A two-electron InP quantum dot in a magnetic field

Two electrons move in a continuous plane with ħω₀ = 1 meV of parabolic confinement and a perpendicular field of 2 T. InP is modelled by one band with m* = 0.08, dielectric constant 12.5 and |g*| = 1.3, taking 1 hartree = 27211.4 meV and μ_B = 0.057884 meV/T as exact. Is the ground state a singlet or a triplet?

Bounds on ε, on energies and on the fields at which levels change order are rounded outwards (lower ones down, upper ones up). Percentages come from the printed bounds.

In meV, ½ħω_c = 0.057884 × 2/0.08 = 1.44710, ħω = √(1² + 1.44710²) = 1.75900, and the effective hartree is 27211.4 × 0.08/12.5² = 13.9322. So the relative motion is p² + r²/4 + λ/r with λ = √(13.9322/1.75900) = 2.81434. If λ/r raises its lowest level of angular momentum m by ε, the energy is 1.75900(2 + m + ε) − 1.44710m, less 1.3 × 0.057884 × 2 = 0.15050 for the triplets of odd m. Only m ≥ 0 can win.

In the free state, Bazley gives ε ≥ min(λ/⟨r⟩, 2), and first order ε ≤ λ⟨r⟩/(2m + 1). The tangent 1/r ≥ 3/2a − r²/2a³ leaves an oscillator.
m | ⟨r⟩ | Bazley | a | tangent | first order
0 | √(π/2) | 2.000 | 2 | 2.1108 + 1(√0.2964 − 1), so 1.655 | 3.528
1 | (3/2)√(π/2) | 1.497 | 2.3 | 1.8354 + 2(√0.5374 − 1), so 1.301 | 1.764
2 | (15/8)√(π/2) | 1.197 | 2.7 | 1.5635 + 3(√0.7140 − 1), so 1.098 | 1.323
3 | (35/16)√(π/2) | 1.026 | 3 | 1.4072 + 4(√0.7915 − 1), so 0.965 | 1.103
4 | (315/128)√(π/2) | 0.912 | 3.3 | 1.2792 + 5(√0.8434 − 1), so 0.871 | 0.965

Now let f be that state times n powers of r. Rayleigh–Ritz gives upper bounds, and the inner projection λ/r ≥ λ|g⟩⟨g|r|g⟩⁻¹⟨g|, on the functions g = (free Hamiltonian − energy)f, gives lower ones.
m | at λ = 0 | simple bounds | n = 8
0 | 3.518 | [7.036, 9.724] | [7.41144, 7.41145]
1 | 3.679 | [6.312, 6.783] | [6.41571, 6.41572]
2 | 4.142 | [6.247, 6.469] | [6.32969, 6.32970]
3 | 4.303 | [6.107, 6.244] | [6.17029, 6.17030]
4 | 4.766 | [6.369, 6.464] | [6.41850, 6.41851]
The tangent at a = 3.6 puts m = 5 above 6.332 even with the Zeeman term, and rises by about 0.20 for each further m. So the ground state is the m = 3 triplet, with the m = 2 singlet 0.15939 to 0.15941 meV higher. The simple bounds already decide among the listed m.

The first five m have these energies at other fields, where a higher m may lie lower.
B (T) | ħω | λ | m = 0 | m = 1 | m = 2 | m = 3 | m = 4
0 | √(1 + 0²) = 1.000 | 3.733 | [4.711, 4.712] | [4.995, 4.996] | [5.620, 5.621] | [6.391, 6.392] | [7.236, 7.237]
0.5 | √(1 + 0.3618²) = 1.063 | 3.620 | [4.947, 4.948] | [4.857, 4.858] | [5.204, 5.205] | [5.631, 5.632] | [6.209, 6.210]
1 | √(1 + 0.7236²) = 1.234 | 3.360 | [5.572, 5.573] | [5.150, 5.151] | [5.303, 5.304] | [5.478, 5.479] | [5.889, 5.890]
3 | √(1 + 2.171²) = 2.390 | 2.414 | [9.509, 9.510] | [8.012, 8.013] | [7.789, 7.790] | [7.399, 7.400] | [7.590, 7.591]
4 | √(1 + 2.894²) = 3.062 | 2.133 | [11.652, 11.653] | [9.699, 9.700] | [9.387, 9.388] | [8.811, 8.812] | [8.989, 8.990]
6 | √(1 + 4.341²) = 4.455 | 1.768 | [15.894, 15.895] | [13.113, 13.114] | [12.695, 12.696] | [11.811, 11.812] | [12.020, 12.021]

These selected pairs of levels provably change order:
m | n | between (T) | width/upper end | time
0 and 1 | 2 | 0.21 and 1.28 | 84% | 0.41 s
0 and 1 | 3 | 0.3718 and 0.3757 | 1.0% | 0.25 s
0 and 1 | 4 | 0.37355 and 0.37357 | 0.0054% | 0.24 s
1 and 3 | 8 | 1.50576 and 1.50577 | 0.00066% | 0.28 s
1 and 2 | 8 | 1.56469 and 1.56470 | 0.00064% | 0.30 s